Bounds on the spin states of a square of two-orbital ions with eight electrons

The cluster has eight orbitals and eight electrons, with model parameters in eV:
- ions A, B, C and D: orbitals a and b at ε = 0, with b raised by 0.5; U = 1.5, J = 0.3
Each atom has Σ εᵢnᵢ + U Σ nᵢ↑nᵢ↓, plus Kanamori's (U − 5J/2)nᵢnⱼ − 2J Sᵢ·Sⱼ + J(c†ᵢ↑c†ᵢ↓cⱼ↓cⱼ↑ + h.c.) for each pair of its orbitals. The hopping −t Σσ (c†ᵢσ cⱼσ + h.c.) has t = 1.4 for A(a)–B(a), B(a)–C(a), C(a)–D(a) and A(a)–D(a); t = 0.7 for A(b)–B(b), B(b)–C(b), C(b)–D(b) and A(b)–D(b).

E(S) is this finite model's lowest energy with total spin S, measured from 4.4 eV, the rounded minimum without hopping. Which spin is lowest, and how much of the Hilbert space does a proof need?

Bounds are rounded outwards (lower ones down, upper ones up, after a tiny safety margin that can shift even round values). Unless stated otherwise, differences and percentages come from the printed numbers.

Write n(s) for an atom with n electrons and spin s. The atomic multiplets used below are
- A, B, C and D: 1(1/2) at 0 and 0.5; 2(1) at 1.1; 2(0) at 1.417, 1.7 and 2.583; 3(1/2) at 3.5 and 4

Sort the states of spin S into classes by the multiplet on each atom, merging classes that differ by a symmetry of the bond pattern. If a state's parts have lengths xₖ, then ⟨H⟩ ≥ Σ fₖxₖ² − 2Σ τₖₗxₖxₗ, where fₖ is class k's atomic energy and τₖₗ, for l < k, is the norm of the hopping between two classes. So this comparison matrix's lowest eigenvalue bounds E(S) from below. H also conserves the parity of the electron count in each of {A(a), B(a), C(a), D(a)} and {A(b), B(b), C(b), D(b)}, so each parity sector can have its own matrix, and E(S) is at least the least of their bounds. Numerically a lowest state lies in (even, even) for S = 0 and 3. There the matrix has 133 classes for S = 0 and six classes for S = 3, of which the table lists the main ones.

class | A B C D | f | τ to earlier rows, S = 0 | τ to earlier rows, S = 3 | x² at the bound, S = 0 | true weight
1 | 2(1) 2(1) 2(1) 2(1) | 0 | – | – | 0.038 | 0.247
2 | 2(1) 2(1) 2(1) 2(0) | 0.6 | – | – | 0.037 | <10⁻⁵
3 | 2(1) 2(1) 2(0) 2(0) | 1.2 | – | no such state | 0.021 | 0.024
4 | 2(1) 2(1) 2(0) 2(0) | 1.8 | – | no such state | 0.020 | 0.023
5 | 3(1/2) 2(1) 1(1/2) 2(1) | 1.8 | – | – | 0.025 | <10⁻⁵
6 | 3(1/2) 2(1) 2(1) 1(1/2) | 3.5 + 1.1 + 1.1 + 0.5 − 4.4 = 1.8 | 4.43 to 1, 2.80 to 2, 1.40 to 3, 0.990 to 4, 3.43 to 5 | 2.80 to 1, 2.80 to 2, 3.96 to 5 | 0.120 | 0.245
7 | 3(1/2) 2(1) 2(1) 1(1/2) | 4 + 1.1 + 1.1 − 4.4 = 1.8 | 2.21 to 1, 1.40 to 2, 0.700 to 3, 1.98 to 4 | 1.40 to 1, 1.40 to 2 | 0.073 | 0.164
8 | 3(1/2) 2(0) 2(1) 1(1/2) | 2.4 | 1.98 to 2, 1.40 to 3, 1.40 to 5 | no such state | 0.027 | 0.0008
9 | 3(1/2) 2(1) 1(1/2) 2(0) | 2.4 | 2.42 to 6, 1.40 to 8 | no such state | 0.024 | 0.017
10 | 3(1/2) 2(1) 2(0) 1(1/2) | 2.4 | 1.98 to 2, 1.40 to 3, 1.40 to 5, 1.40 to 9 | no such state | 0.027 | 0.0008
11 | 3(1/2) 1(1/2) 3(1/2) 1(1/2) | 3.5 + 0.5 + 3.5 + 0.5 − 4.4 = 3.6 | 3.28 to 6, 1.71 to 8, 1.71 to 10 | no such state | 0.026 | 0.00005
12 | 3(1/2) 3(1/2) 1(1/2) 1(1/2) | 3.5 + 3.5 + 0.5 + 0.5 − 4.4 = 3.6 | 2.42 to 6, 1.40 to 8, 1.40 to 10 | no such state | 0.017 | 0.025
13 | 3(1/2) 1(1/2) 3(1/2) 1(1/2) | 4 + 0.5 + 3.5 − 4.4 = 3.6 | 0.857 to 6, 1.71 to 7, 0.495 to 8, 0.495 to 10 | no such state | 0.035 | 0.020
14 | 3(1/2) 3(1/2) 1(1/2) 1(1/2) | 4 + 3.5 + 0.5 − 4.4 = 3.6 | 0.857 to 6, 1.71 to 7, 0.495 to 8, 0.495 to 10 | no such state | 0.028 | 0.019
the rest | … | … | … | … | 0.482 | 0.214

With their entries unrounded, the whole matrices' lowest eigenvalues are at least −10.935 and −4.509. Next, keep all states below a cut in f. Alone they give an upper bound. Keeping their coupling to the rest, whose own block is replaced by floors from its comparison matrix, gives a lower bound. For S = 0 the cuts keep 29, 557 and 1566 of 1764 states. The last row is a verified diagonalization, and the others took 54 s in all.

method | E(0) | E(1) | E(2) | E(3)
classes by charge alone | ≥ −11.155 | ≥ −10.403 | ≥ −8.691 | ≥ −4.677
classes by multiplet | ≥ −10.935 | ≥ −11.231 | ≥ −8.737 | ≥ −4.509
classes by multiplet and parity | ≥ −10.935 | ≥ −11.231 | ≥ −8.737 | ≥ −4.509
cut at 1 eV | [−10.935, 0.001] | [−11.231, 0.001] | [−8.737, 0.001] | [−4.509, 0.001]
cut at 3 eV | [−8.995, −5.128] | [−8.907, −4.961] | [−6.421, −4.939] | [−4.253, −4.252]
cut at 6 eV | [−6.244, −6.141] | [−6.132, −6.085] | [−5.997, −5.996] | [−4.253, −4.252]
all states | [−6.2035, −6.2034] | [−6.1313, −6.1312] | [−5.9965, −5.9964] | [−4.2527, −4.2526]

For S = 0 the multiplet bound in the sector shown misses the last row's upper end by 4.7316 eV, or 76% of |E(0)|, which measures the gain from hopping. Making the true state's couplings between classes all negative accounts for 54% of the unrounded slack; that part is interference around loops of classes. Finer classes needn't help: for S = 1 and 2, splitting the charge classes by multiplet lowers the bound. The ground state is a singlet, as the same diagonalization puts the spins not shown at or above −0.01 eV, and the triplet is 72.1 to 72.3 meV higher. Given its upper bound, the rows down to the cut at 6 eV already exclude the other spins shown. Comparing the bounds by multiplet and parity with each other would wrongly favour S = 1.

With every hopping scaled, the bound by multiplet and parity and a numerical eigenvector give these brackets.

factor | E(0) | E(1) | E(2) | E(3) | width/|E(0)|
0.25 | [−1.242, −0.753] | [−1.256, −0.703] | [−0.969, −0.598] | [−0.466, −0.407] | 65%
0.5 | [−4.244, −2.362] | [−4.390, −2.282] | [−3.411, −2.116] | [−1.699, −1.553] | 80%
1.5 | [−17.796, −10.260] | [−18.204, −10.199] | [−14.157, −10.095] | [−7.386, −7.024] | 73%
2 | [−24.704, −14.390] | [−25.211, −14.342] | [−19.599, −14.246] | [−10.277, −9.811] | 72%